A ring of 21 squares around 1/10 of a flux quantum

A B C D E F
G ○ ○ ○ H I
J K ○ ○ L ·
M N O P Q ·
R S T U · ·

A flux f = 1/10 threads the hole ○, and the lettered unit squares are field-free, with Neumann walls. Bound the lowest eigenvalue λ₁ of the continuum magnetic Laplacian.

Bounds, including those on the difference between two levels, are rounded outwards (lower ones down, upper ones up). Gaps and that difference come from the printed bounds.

For an upper bound, let ψ have constant modulus, and let its phase change only across the strips from the hole to the outside: B, C, D, G and L of length 1; HI, JK, OT and PU of length 2; KNS of length 3. They cross at right angles in K, and add like resistors, to Σ1/length = 22/3, so λ₁ ≤ (π/5)²/(21×22/3) ≤ 0.00257.

From below, split ψ into its means on the squares and a remainder, which costs at least π². That gives 1/λ₁ ≤ 1/a + 1/π², where a is the lowest level of the squares' graph Laplacian, with the phase π/5 on NO and ST. Less 0.00157, that matrix has these Gaussian pivots:

square | neighbours | diagonal | pivot
A | B G | 1.99843 | 1.998
B | A C | 1.99843 | 1.498
C | B D | 1.99843 | 1.331
D | C E | 1.99843 | 1.247
E | D F H | 2.99843 | 2.197
F | E I | 1.99843 | 1.543
G | A J | 1.99843 | 1.173
H | E I L | 2.99843 | 2.397
I | F H | 1.99843 | 0.641
J | G K M | 2.99843 | 2.124
K | J N | 1.99843 | 1.528
L | H Q | 1.99843 | 1.111
M | J N R | 2.99843 | 2.377
N | K M O S | 3.99843 | 2.619
O | N P T | 2.99843 | 2.617
P | O Q U | 2.99843 | 2.616
Q | L P | 1.99843 | 0.704
R | M S | 1.99843 | 1.434
S | N R T | 2.99843 | 1.444
T | O S U | 2.99843 | 1.381
U | P T | 1.99843 | 0.00017

All 21 are positive, so a > 0.00157 and λ₁ ≥ 0.00156. On Crouzeix–Raviart triangles of diameter h:

h | edges | Liu's bound | linear Ritz | gap/Ritz | time
1 | 142 | 0.00171 | 0.00206 | 17% | 10 ms
1/2 | 536 | 0.00179 | 0.00194 | 7.7% | 30 ms
1/4 | 2080 | 0.001835 | 0.001890 | 2.9% | 60 ms
1/8 | 8192 | 0.001851 | 0.001873 | 1.2% | 0.3 s

Given Liu's bound on a higher level, Lehmann–Goerisch with quartic elements encloses two.

f | graph bound | given | λ₁ | λ₂ | strips' bound
1/12 | 0.00108 | λ₃ ≥ 0.265 | 0.001293 to 0.001294 | 0.1387 to 0.1388 | π²/5544 ≤ 0.00179
1/10 | 0.00156 | λ₃ ≥ 0.268 | 0.001861 to 0.001862 | 0.1361 to 0.1362 | π²/3850 ≤ 0.00257
1/6 | 0.00435 | λ₃ ≥ 0.285 | 0.005146 to 0.005147 | 0.1233 to 0.1234 | π²/1386 ≤ 0.00713
1/4 | 0.00970 | λ₃ ≥ 0.31 | 0.01144 to 0.01145 | 0.1048 to 0.1049 | π²/616 ≤ 0.0161
1/3 | 0.0168 | λ₃ ≥ 0.335 | 0.01990 to 0.01991 | 0.08641 to 0.08642 | 2π²/693 ≤ 0.0285
5/12 | 0.0250 | λ₃ ≥ 0.355 | 0.02948 to 0.02949 | 0.07051 to 0.07052 | 25π²/5544 ≤ 0.0446
1/2 | 0.0302 | λ₃ ≥ 0.364 | 0.03526 to 0.03527 | 0.06257 to 0.06258 | π²/154 ≤ 0.0641

At f = 1/2 they avoid crossing by 0.0273 to 0.0274, and the lower quartic state has these probabilities, in percent and uncertified:

2.1 0.8 0.1 0.4 1.5 2.1
3.8   ○   ○   ○ 2.5 2.4
6.1 6.9   ○   ○ 4.2   ·
7.4 7.6 7.7 7.0 5.9   ·
8.0 8.0 7.9 7.6   ·   ·